⁵⁵Co in the f7/2–p3/2–f5/2–p1/2 shell model with a surface delta force, spin 5/2

⁵⁵Co is modelled as seven protons outside an inert ⁴⁸Ca core, in the finite basis of the orbits 0f7/2, 1p3/2, 0f5/2 and 1p1/2 at ε = 0, 3.5, 4.7 and 6 MeV. They interact only through the surface delta force −4πA δ(Ω₁₂), with all radial integrals set to 1 and A = 0.5 MeV. Bound E, the lowest of the 1,005 levels with spin I = 5/2.

Bounds are rounded outwards (lower ones down, upper ones up). Gaps come from the printed numbers, and each set of other percentages is rounded to sum to 100%, counting any unlisted rest.

Some diagonal elements of the interaction V, in MeV:
f7/2–f7/2, J = 0, 2, 4, 6: −2.00, −0.48, −0.23, −0.12
f7/2–p3/2, J = 2…5: −1.03, 0, −0.32, 0
f7/2–f5/2, J = 1…6: 0, −0.11, 0, −0.26, 0, −0.70
p3/2–p3/2, J = 0, 2: −1.00, −0.20
p3/2–f5/2, J = 1…4: 0, −0.17, 0, −0.57
f5/2–f5/2, J = 0, 2, 4: −1.50, −0.34, −0.14
Between J = 0 pairs in f7/2, p3/2, f5/2, p1/2, V ≈ [−2.00, −1.41, −1.73, −1.00; −1.41, −1.00, −1.22, −0.71; −1.73, −1.22, −1.50, −0.87; −1.00, −0.71, −0.87, −0.50].

Average over all determinants of (f7/2)⁷. Pair counts times means of the unrounded V are 21·(−0.2857) for f7/2–f7/2. With Σε = 0, this centroid, taken without regard to spin, is −6.00.

H is the sum over 21 pairs of V + (ε₁ + ε₂)/6, whose lowest eigenvalues are at least −4.216 (J = 0), −2.435 (J = 2), −1.163 (J = 4) and −0.319 (J = 6). So E ≥ 21·(−4.216) ≥ −88.54. By Sasaki's bound one pair state holds at most (7 − 1)/2 = 3 pairs, so filling the multiplets gives E ≥ 3·(−4.216) + 15·(−2.435) + 3·(−1.163) ≥ −52.67.

Minimizing ⟨H⟩ over two-body density matrices that obey necessary conditions gives a lower bound. Coupled to good angular momentum, the matrix has 94 entries, with ⟨I²⟩ = 35/4 (which fixes the spin only on average). D, Q and G require ⟨O†O⟩ ≥ 0 for O = aa, a†a† and a†a, and T1 and T2 require ⟨O†O + OO†⟩ ≥ 0 for a†a†a† and a†a†a, in blocks labelled by the rank of O. Where a row's optimum clearly violates a block not yet imposed, one is named.
conditions | blocks, largest size | E ≥ | gap | violated eigenvalue | time
D | 7, 8 | −49.29 | 898% | G(1): −1.9 | 40 ms
DQ | 14, 8 | −49.29 | 898% | G(1): −1.9 | 70 ms
DG | 15, 13 | −8.76 | 87% | Q(2): −0.014 | 0.1 s
DQG | 22, 13 | −8.75 | 87% | T2(3/2): −0.038 | 0.1 s
+T1 | 31, 28 | −8.63 | 85% | T2(3/2): −0.024 | 0.3 s
+T2 | 41, 89 | −8.36 | 79% | – | 2 s
From above, diagonalization (6,352 states, 2 s) gives −4.40. So −8.36 ≤ E ≤ −4.40 MeV, with the lower bound from the +T2 row, whose own certificate isn't printed. Gaps to that upper bound are shares of 5.00 MeV, the depth of V's lowest eigenvalue.

In the trial state, the DQG certificate's squares make up its gap of 4.35 MeV (G 74%, D 24%, Q 2%). Of its 8 G blocks, these matter most. Listed, from unrounded values, are the lowest eigenvalue at the DQ optimum, the MeV lost if the block is dropped, its squares' value in the trial state, and the main transitions in its leading square.
block | eigenvalue | loss | value | transitions
(1) | −1.93 | 3.4 | 0.99 | 30% f5/2→f7/2, 25% f5/2→f5/2, 10% p3/2→p3/2
(3) | −1.37 | 1.8 | 1.22 | 23% p1/2→f7/2, 22% p3/2→f7/2, 13% f7/2→f7/2
(2) | −1.28 | 0.34 | 0.54 | 31% f5/2→f7/2, 14% f5/2→p3/2, 14% p3/2→f7/2
(4) | −0.99 | 0.13 | 0.24 | 39% f5/2→f7/2, 29% p1/2→f7/2, 16% f5/2→p3/2
(5) | −0.99 | 0.089 | 0.19 | 49% p3/2→f7/2, 26% f7/2→f7/2, 13% f5/2→f7/2

The orbits' occupations (uncertified), and the number of pairs in the fullest J = 0 state:
optimum | f7/2 | p3/2 | f5/2 | p1/2 | pairs
DQ | 3.25 | 1.09 | 2.18 | 0.48 | 11.90
DQG | 6.46 | 0.24 | 0.24 | 0.06 | 1.38
+T1 | 6.37 | 0.30 | 0.26 | 0.06 | 1.38
+T2 | 6.44 | 0.27 | 0.23 | 0.06 | 1.36
diagonalization | 5.67 | 0.51 | 0.77 | 0.05 | 1.20

The lowest level of each of these spins, with the same H, has these two lower bounds and upper bound:
I | DQG | +T2 | E ≤
1/2 | −8.99 | −8.71 | −4.28
3/2 | −8.91 | −8.60 | −5.58
5/2 | −8.75 | −8.36 | −4.40
7/2 | −8.51 | −8.00 | −7.30
9/2 | −8.16 | −7.49 | −3.89
11/2 | −7.70 | −6.77 | −3.78
13/2 | −7.02 | −5.85 | −3.38
These figures can't order I = 1/2, 3/2, 5/2 or 9/2 against I = 7/2. Above the I = 7/2 level, I = 11/2 lies at 0.53 to 4.22 and I = 13/2 lies at 1.45 to 4.62 MeV. A mixture of the I = 3/2 and 7/2 trial states has the same ⟨I²⟩ as I = 5/2 and an energy of at most −6.29, so no further positivity condition could lift that spin's bound above that energy.